Linear HeHHe⁴⁺ along a magnetic field of 2.4e10 T

Nuclei of charges 2, 1 and 2 are fixed on the z axis at −0.1, 0 and 0.1, at distances r₁, r₂ and r₃ from the electron. In atomic units the nonrelativistic electron has H = ½(p + A)² − 50000 − 2/r₁ − 1/r₂ − 2/r₃, with A = 50000(−y, x, 0), so B = 100000, and the lowest Landau level is at 0. In the 3D continuum, enclose E, the lowest level with L_z = −2.

Bounds, including those on constants and percentages, are rounded outwards (lower ones down, upper ones up), as are the least and greatest depths. Gaps and percentages come from the printed numbers.

A share 0.0043 of p²/2 holds the united charge's level n = 3 at −(25/18)/0.0043, and lowers the Landau level by 150000(1 − √0.9957) ≈ 323, so E ≥ −646.

The Landau level n costs 100000n. Let Vₙ(z) be the attraction's element between levels 0 and n. A unit charge at the origin has V₀ = √50000·[(3 − 4ζ² + 4ζ⁴)g + 6ζ − 4ζ³]/8, with ζ = √50000·|z| and g = √π exp(ζ²) erfc ζ. That peaks at (3/8)√(50000π) ≤ 148.7, where (Vₙ/V₀)² = 1/12, 3/128 and 5/512 for n = 1, 2, 3, and falls as 1/|z| − 0.00003/|z|³. On n ≥ 1, a computed matrix norm gives 1/r ≤ 0.53n√B, so the attraction uses at most 5·0.53/√100000 ≤ 0.0084 of those levels' cost. Completing the square on them puts E between the lowest levels of the 1D wells V₀ (of all the nuclei) and
  W = V₀ + Y/0.9916,  Y = Σ Vₙχₙ over all n ≥ 1.
Freezing z gives χₙ = Vₙ/(100000n), and Schur's test allows the smoothed χₙ = (100000n + ½p_z²)⁻¹Vₙ. The table's Y is summed from unrounded Vₙ.
z | axial attraction | V₀ | V₁ | V₂ | frozen Y | smoothed Y
0 | ∞ | 189 | 43.0 | 23 | 0.022 | 0.018
0.05 | 73.3 | 72.6 | 0.407 | 0.0064 | 1.7e-6 | 1.7e-6
0.1 | ∞ | 317 | 85.8 | 46 | 0.089 | 0.073
0.102 | 1020 | 300 | 72.6 | 35 | 0.061 | 0.054
0.104 | 519 | 267 | 51.1 | 20 | 0.029 | 0.029
0.108 | 269 | 203 | 22.9 | 5.8 | 0.0054 | 0.0063
0.116 | 143 | 131 | 5.78 | 0.65 | 3.4e-4 | 3.9e-4
0.14 | 65.5 | 64.6 | 0.512 | 0.012 | 2.6e-6 | 2.7e-6
0.26 | 21.9 | 21.9 | 0.0101 | 1.5e-5 | 1.0e-9 | 1.0e-9

The nodes of u″ = −q²u, q² = 2(depth + ε), count the levels below ε. Take ε = −121.1 with the frozen W's greatest depth in each step, and ε = −73.3 with V₀'s least. Start from u′(0) = 0, by symmetry, and carry q and u′/u unrounded.
z | greatest | q | final u′/u | least | q | final u′/u
0 to 0.01 | 189 | 11.7 | −1.36 | 120 | 9.66 | −0.937
0.01 to 0.02 | 121 | 0.447i | −1.38 | 88.1 | 5.44 | −1.24
0.02 to 0.06 | 88.3 | 8.10i | 1.22 | 71.6 | 1.84i | −1.17
0.06 to 0.08 | 117 | 2.86i | 1.35 | 78 | 3.07 | −1.39
0.08 to 0.09 | 183 | 11.1 | 0.106 | 116 | 9.24 | −2.28
0.09 to 0.097 | 286 | 18.2 | −2.21 | 181 | 14.7 | −3.85
0.097 to 0.104 | 318 | 19.8 | −5.07 | 266 | 19.6 | −6.75
0.104 to 0.111 | 267 | 17.1 | −7.38 | 168 | 13.8 | −8.48
0.111 to 0.12 | 170 | 9.89 | −8.85 | 110 | 8.57 | −9.90
0.12 to 0.15 | 111 | 4.49i | −11.2 | 54 | 6.21i | −12.4
Beyond 0.15 the depths 54.3 and 0 add a node if u′/u < −11.6 and −12.1. With 0 and 1 nodes in z > 0, −121.1 ≤ E ≤ −73.3.

With fine steps, and χ₁ to χ_N smoothed and used in the trial f(z)(|0⟩ + Σχₙ|n⟩):
N | lower | upper | gap/binding | seconds
0 | −95.053 | −95.042 | 0.012% | 0.8
1 | −95.0526 | −95.0464 | 0.0065% | 0.8
3 | −95.0526 | −95.0468 | 0.0061% | 0.8
10 | −95.0526 | −95.0468 | 0.0061% | 0.8
Relative gaps use the electron's binding energy at the best upper bound, 95.0468, or about 2590 eV. The adiabatic approximation, which keeps V₀ alone, has its level between −95.0484 and −95.0428. So the fine steps account for a gap of at most 0.0059%, and that approximation misses at most 0.011% of the binding. The binding energy is overstated 6.8 times by the shared kinetic energy.

The adiabatic state has ⟨V₀⟩ ≈ 111 and √⟨z²⟩ ≈ 0.0990 (uncertified), and rms distance from the axis √(6/100000) ≈ 0.00775.

At spacing R the nuclei repel with 6/R:
R | E from | to | total from | to
0.025 | −157.812 | −157.803 | 82.188 | 82.197
0.05 | −129.096 | −129.088 | −9.096 | −9.088
0.075 | −109.078 | −109.071 | −29.078 | −29.071
0.1 | −95.053 | −95.046 | −35.053 | −35.046
0.15 | −77.319 | −77.313 | −37.319 | −37.313
0.2 | −67.144 | −67.139 | −37.144 | −37.139
0.4 | −54.162 | −54.157 | −39.162 | −39.157
So among equal spacings the total has a local minimum between R = 0.1 and 0.2. A lone He⁺ with L_z = −2 has its lowest level between −48.646 and −48.641, below every total here.